Quantum bond vibrations in a C₂₅H₁₅⁻ skeleton with six six-membered rings

In a Su–Schrieffer–Heeger model without Coulomb terms, 26 π electrons in all, each of spin ½, move on 25 carbon atoms, bonded along 1–2–3–4–5–6–7–8–9–10–1, 3–8, 6–14–13–12–11–7, 11–18–17–16–15–12, 15–25–24–23–22–16, 17–19–20–21–22. The one-electron matrix h has −t on each of the 30 bonds, and each t is the coordinate of its own untruncated oscillator, with the potential (t − 1)²/κ and the quantum ω. In units of an unstrained bond's hopping, κ = 0.4 and ω = 0.2. Enclose the ground energy E, counted from the free oscillators' zero-point energy.

Bounds are rounded outwards (lower ones down, upper ones up), and both terms of a bond's energy are rounded so as to lower it. The tables' gaps come from the printed numbers.

At t = 1, det(x + h) = x(x − 1)²(x + 1)²(x²⁰ − 28x¹⁸ + 333x¹⁶ − 2207x¹⁴ + 8988x¹² − 23369x¹⁰ + 38982x⁸ − 40754x⁶ + 25181x⁴ − 8156x² + 1043). The occupied Hückel levels are −2.580, −2.363, −2.005, −1.757, −1.685, −1.383, −1.343, −1.100, −1.000, −1.000, −0.727, −0.601, 0, which before rounding give −35.087. A Lewis structure that doubles 2–3, 4–5, 6–14, 7–8, 9–10, 11–18, 12–13, 15–25, 16–22, 17–19, 20–21, 23–24, at t = 1.4, gives E ≤ −12·2.4 = −28.8.

At any geometry the electrons' energy is at least −tr|X| + μ, with X = h − μ, and tr|X| ≤ tr(A + XA⁻¹X)/2 for every matrix A > 0. That is quadratic in the t's, so H lies above a set of softened harmonic oscillators. For μ = 0 and a diagonal A, each atom adds −A/2. A bond gains −ct², with c the mean of 1/A on its two atoms, and its ground energy is −c/(1 − κc) + (ω/2)(√(1 − κc) − 1).
A = 2, as in McClelland's bound, gives E ≥ −25·1 − 30(0.625 + 0.0106) = −44.068. Better, take A = 1.8 on the 15 atoms with two bonds and 2.2 on the ten atoms with three bonds:
nine bonds of type 2–2: c = 5/9, 1 − κc = 7/9, energy −0.7143 − 0.0119
twelve bonds of type 2–3: c = 50/99, 1 − κc = 79/99, energy −0.633 − 0.0107
nine bonds of type 3–3: c = 5/11, 1 − κc = 9/11, energy −0.5556 − 0.0096
So E ≥ −(15·1.8 + 10·2.2)/2 − 9·0.7262 − 12·0.6437 − 9·0.5652 = −43.847.

From above, relaxing the bonds to t = 1 + κp, with p the bond order, moves the levels to −3.15, −2.90, −2.48, −2.18, −2.09, −1.71, −1.68, −1.34, −1.25, −1.24, −0.92, −0.78, 0, at an elastic cost of 4.185. From the unrounded levels, that determinant gives E ≤ −39.267, and mixing in states with one phonon and one electron–hole pair gives E ≤ −39.389 (30 ms). The unrounded levels' HOMO–LUMO gap goes from 0.601 to 0.781. The tables give upper minus lower bound relative to the upper bound's gain over Hückel, here 4.302. The choice A = |X|, with μ at the Fermi level, makes the inequality exact at one geometry. At the relaxed one its diagonal is 1.68, 1.63, 1.96, 1.63, 1.63, 1.96, 1.88, 1.94, 1.63, 1.68, 1.95, 1.90, 1.64, 1.62, 1.94, 1.91, 1.98, 1.53, 1.59, 1.70, 1.59, 1.98, 1.60, 1.70, 1.61. The first two rows are worked above, and each later bound is a separate certificate with a full matrix A.
A | E ≥ | gap
a number | −44.068 | 109%
by number of bonds | −43.847 | 104%
|X| with every t ≈ 1.23 | −39.835 | 10%
|X| at the relaxed geometry | −39.798 | 9.5%
optimized (70 ms) | −39.774 | 8.9%

At the relaxed geometry the comparison potential touches the true one and is convex, so for classical nuclei that geometry is the global minimum (to 10⁻⁶ in energy). The optimized A leaves frequencies of 0.75 to 0.90 times ω. Against the determinant it loses 0.507, 3.0% of that in the potential's minimum and 97.0% in zero-point energy, while the phonon admixture gains 0.122. Uncertified:
bonds | Hückel p | relaxed t | mean t in the lower bound
1–2, 9–10 | 0.71 | 1.29 | 1.28
1–10 | 0.62 | 1.24 | 1.24
2–3, 12–13, 17–18 | 0.57 | 1.23 | 1.22
3–4, 5–6 | 0.52 | 1.20 | 1.20
3–8 | 0.53 | 1.22 | 1.21
4–5 | 0.76 | 1.31 | 1.30
6–7 | 0.57 | 1.23 | 1.23
6–14 | 0.54 | 1.21 | 1.21
7–8 | 0.49 | 1.19 | 1.19
7–11 | 0.48 | 1.19 | 1.19
8–9 | 0.58 | 1.23 | 1.23
11–12, 16–22 | 0.53 | 1.21 | 1.21
11–18 | 0.60 | 1.24 | 1.24
12–15 | 0.46 | 1.18 | 1.18
13–14 | 0.72 | 1.29 | 1.29
15–16 | 0.54 | 1.22 | 1.22
15–25 | 0.59 | 1.24 | 1.24
16–17 | 0.50 | 1.20 | 1.20
17–19 | 0.56 | 1.22 | 1.22
19–20 | 0.67 | 1.27 | 1.26
20–21 | 0.67 | 1.27 | 1.27
21–22, 22–23 | 0.55 | 1.22 | 1.22
23–24 | 0.68 | 1.28 | 1.27
24–25 | 0.65 | 1.26 | 1.26

one change | range of relaxed t | E ≥, relaxed A | E ≥, optimized A | E ≤ | gap
ω = 0.03 | as above | −39.347 | −39.346 | −39.287 | 1.4%
ω = 0.3 | as above | −40.063 | −40.016 | −39.441 | 13%
ω = 0.5 | as above | −40.593 | −40.485 | −39.531 | 21%
ω = 1 | as above | −41.918 | −41.588 | −39.709 | 41%
κ = 0.1 | 1.05 to 1.08 | −36.276 | −36.273 | −36.167 | 9.8%
κ = 0.2 | 1.09 to 1.15 | −37.457 | −37.448 | −37.244 | 9.5%
κ = 0.3 | 1.14 to 1.23 | −38.630 | −38.615 | −38.317 | 9.2%
κ = 1.2 | 1.52 to 1.98 | −49.045 | −48.895 | −47.920 | 7.6%
κ = 1.5 | 1.65 to 2.24 | unstable | −52.281 | −51.113 | 7.3%